Barta and Temple with polynomials for a Coulomb-plus-quadratic potential in a ball

(a) A particle in the unit ball, with ψ = 0 on the boundary, has H = −∇² + V with V = 4/r + 4r² (ħ²/2m = 1). E₀ is its lowest energy with angular momentum ℓ = 1. Enclose E₀.
(b) As in (a), with V = 4/r + 8r².
(c) As in (a), with V = 4/r + 30r².

Bounds are rounded outwards (lower ones down, upper ones up), the second level without V is rounded down, and energy variances are rounded up. Gaps and percentages come from the rounded numbers as printed.

(a) Writing ψ = rYf(r), with Y a spherical harmonic, makes f a radial function in 5 dimensions, with ∇²f = f″ + 4f′/r and weight r⁴.

If f > 0 inside, Barta's inequality gives E₀ ≥ inf U, where U = Hf/f.

For f = (1 − r)(1 − r/2) = 1 − 3r/2 + r²/2, Hf = 10/r − 11 + 2r + 4r² − 6r³ + 2r⁴, and
  r(2 − r)(1 − r)(U − 77/3) = 20 − 220r/3 + 81r² − 53r³/3 − 12r⁴ + 4r⁵ = (r − 2/3)²[4r(r − 5/6)² + (245/6 − 280r/9)] + (289/54)(r − 10/17)² ≥ 0
so E₀ ≥ 77/3 > 25.666.

For f = (1 − r)(1 + 2r − 2r²) = 1 + r − 4r² + 2r³, Hf = 44 − 52r + 12r² + 4r³ − 16r⁴ + 8r⁵, and
  (1 + 2r − 2r²)(U − 221/8) = 131/8 − 253r/4 + 237r²/4 + 8r³ − 8r⁴ = (r − 1/2)²[(1 − r)(8 + 8r) + 149/4] + 16(r − 9/16)² ≥ 0
so E₀ ≥ 221/8 = 27.625.

Without V the second level of this sector is j² > 59, with j the second zero of the Bessel function of order 3/2. As
  r(V − 15/2) = 4 − 15r/2 + 4r³ = 4r(r − 3/4)² + 6(r − 13/16)² + 5/128 ≥ 0
H's second level is E₁ ≥ 59 + 15/2 > 66 = ρ. If E₁ ≥ ρ, then (H − E₀)(H − ρ) ≥ 0, so a state of mean energy η < ρ and variance σ² gives Temple's bounds η − σ²/(ρ − η) ≤ E₀ ≤ η.

For f = 1 + r − 4r² + 2r³, (H − 29)f = 15 − 81r + 128r² − 54r³ − 16r⁴ + 8r⁵. Averaging over the normalized measure, ⟨rⁿ⟩ = 5/(n + 5). Then
  ‖f‖² = ⟨1 + 2r − 7r² − 4r³ + 20r⁴ − 16r⁵ + 4r⁶⟩ = 1 + 5/3 − 5 − 5/2 + 100/9 − 8 + 20/11 = 19/198
  (f, (H − 29)f) = ⟨15 − 66r − 13r² + 428r³ − 744r⁴ + 464r⁵ − 36r⁶ − 64r⁷ + 16r⁸⟩ = 15 − 55 − 65/7 + 535/2 − 1240/3 + 232 − 180/11 − 80/3 + 80/13 = 9/2002
  ‖(H − 29)f‖² = ⟨225 − 2430r + 10401r² − 22356r³ + 24652r⁴ − 10992r⁵ − 2476r⁶ + 3776r⁷ − 608r⁸ − 256r⁹ + 64r¹⁰⟩ = 225 − 2025 + 52005/7 − 27945/2 + 123260/9 − 5496 − 12380/11 + 4720/3 − 3040/13 − 640/7 + 64/3 = 5021/18018
so η = 29 + (9/2002)/(19/198) = 50222/1729 and σ² = (5021/18018)/(19/198) − (81/1729)² < 2.91. Thus E₀ ≥ 50222/1729 − 2.91/(66 − 50222/1729) > 28.968.

So 28.968 ≤ E₀ ≤ 29.047, a gap of 0.39% of the kinetic energy (20.3). Numerically (uncertified) E₀ ≈ 29.0089. On the same scale the lower bounds 25.666, 27.625 and 28.968 miss it by 16%, 6.8% and 0.20%, and the upper by 0.19%.

(b) For f = (1 − r)(1 − r/2) = 1 − 3r/2 + r²/2, Hf = 10/r − 11 + 2r + 8r² − 12r³ + 4r⁴, and
  r(2 − r)(1 − r)(U − 543/20) = 20 − 763r/10 + 1709r²/20 − 223r³/20 − 24r⁴ + 8r⁵ = (r − 5/8)²[8r(r − 7/8)² + (256/5 − 379r/10)] + 287r/2560 ≥ 0
so E₀ ≥ 543/20 = 27.15.

For f = (1 − r)(1 + 2r − 2r²) = 1 + r − 4r² + 2r³, Hf = 44 − 52r + 16r² + 8r³ − 32r⁴ + 16r⁵, and
  (1 + 2r − 2r²)(U − 143/5) = 77/5 − 326r/5 + 326r²/5 + 16r³ − 16r⁴ = (r − 1/2)²[(1 − r)(16 + 16r) + 66/5] + 40(r − 9/20)² ≥ 0
so E₀ ≥ 143/5 = 28.6.

As
  r(V − 75/8) = 4 − 75r/8 + 8r³ = (r − 5/8)²(10 + 8r) + 3/32 ≥ 0
H's second level is E₁ ≥ 59 + 75/8 > 68 = ρ.

For f = 1 + r − 4r² + 2r³, (H − 31)f = 13 − 83r + 140r² − 54r³ − 32r⁴ + 16r⁵. Averaging over the normalized measure, ⟨rⁿ⟩ = 5/(n + 5). Then
  ‖f‖² = ⟨1 + 2r − 7r² − 4r³ + 20r⁴ − 16r⁵ + 4r⁶⟩ = 1 + 5/3 − 5 − 5/2 + 100/9 − 8 + 20/11 = 19/198
  (f, (H − 31)f) = ⟨13 − 70r + 5r² + 444r³ − 812r⁴ + 480r⁵ + 36r⁶ − 128r⁷ + 32r⁸⟩ = 13 − 175/3 + 25/7 + 555/2 − 4060/9 + 240 + 180/11 − 160/3 + 160/13 = −631/18018
  ‖(H − 31)f‖² = ⟨169 − 2158r + 10529r² − 24644r³ + 27732r⁴ − 9392r⁵ − 8700r⁶ + 7936r⁷ − 704r⁸ − 1024r⁹ + 256r¹⁰⟩ = 169 − 5395/3 + 52645/7 − 30805/2 + 46220/3 − 4696 − 43500/11 + 9920/3 − 3520/13 − 2560/7 + 256/3 = 445/858
so η = 31 + (−631/18018)/(19/198) = 52968/1729 and σ² = (445/858)/(19/198) − (631/1729)² < 5.28. Thus E₀ ≥ 52968/1729 − 5.28/(68 − 52968/1729) > 30.493.

So 30.493 ≤ E₀ ≤ 30.636, a gap of 0.71% of the kinetic energy (20.2). Numerically (uncertified) E₀ ≈ 30.5498. On the same scale the lower bounds 27.150, 28.600 and 30.493 miss it by 17%, 9.7% and 0.28%, and the upper by 0.43%.

(c) For f = (1 − r)(1 − 2r/3) = 1 − 5r/3 + 2r²/3, Hf = 32/(3r) − 40/3 + 8r/3 + 30r² − 50r³ + 20r⁴, and
  r(3 − 2r)(U − 283/8) = 32 − 913r/8 + 283r²/4 + 90r³ − 60r⁴ = (r − 1/2)²[(1 − r)(30 + 60r) + 535/32] + (2209/32)(r − 51/94)² ≥ 0
so E₀ ≥ 283/8 > 35.37.

As
  r(V − 59/4) = 4 − 59r/4 + 30r³ = 30r(r − 5/12)² + 25(r − 2/5)² + r/24 ≥ 0
H's second level is E₁ ≥ 59 + 59/4 > 73 = ρ.

For f = 1 − r − r²/2 + r³/2, (H − 39)f = 8/r − 38 + 28r + 103r²/2 − 99r³/2 − 15r⁴ + 15r⁵. Averaging over the normalized measure, ⟨rⁿ⟩ = 5/(n + 5). Then
  ‖f‖² = ⟨1 − 2r + 2r³ − 3r⁴/4 − r⁵/2 + r⁶/4⟩ = 1 − 5/3 + 5/4 − 5/12 − 1/4 + 5/44 = 1/33
  (f, (H − 39)f) = ⟨8/r − 46 + 62r + 93r²/2 − 134r³ + 91r⁴/4 + 161r⁵/2 − 129r⁶/4 − 15r⁷ + 15r⁸/2⟩ = 10 − 46 + 155/3 + 465/14 − 335/4 + 455/36 + 161/4 − 645/44 − 25/4 + 75/26 = −167/36036
  ‖(H − 39)f‖² = ⟨64/r² − 608/r + 1892 − 1304r − 3922r² + 6406r³ + 5041r⁴/4 − 14157r⁵/2 + 6981r⁶/4 + 3030r⁷ − 1260r⁸ − 450r⁹ + 225r¹⁰⟩ = 320/3 − 760 + 1892 − 3260/3 − 19610/7 + 16015/4 + 25205/36 − 14157/4 + 34905/44 + 2525/2 − 6300/13 − 1125/7 + 75 = 6091/9009
so η = 39 + (−167/36036)/(1/33) = 42421/1092 and σ² = (6091/9009)/(1/33) − (167/1092)² < 22.3. Thus E₀ ≥ 42421/1092 − 22.3/(73 − 42421/1092) > 38.19.

So 38.19 ≤ E₀ ≤ 38.85, a gap of 3.2% of the kinetic energy (20.4). Numerically (uncertified) E₀ ≈ 38.586. On the same scale the lower bounds 35.37 and 38.19 miss it by 16% and 1.9%, and the upper by 1.3%.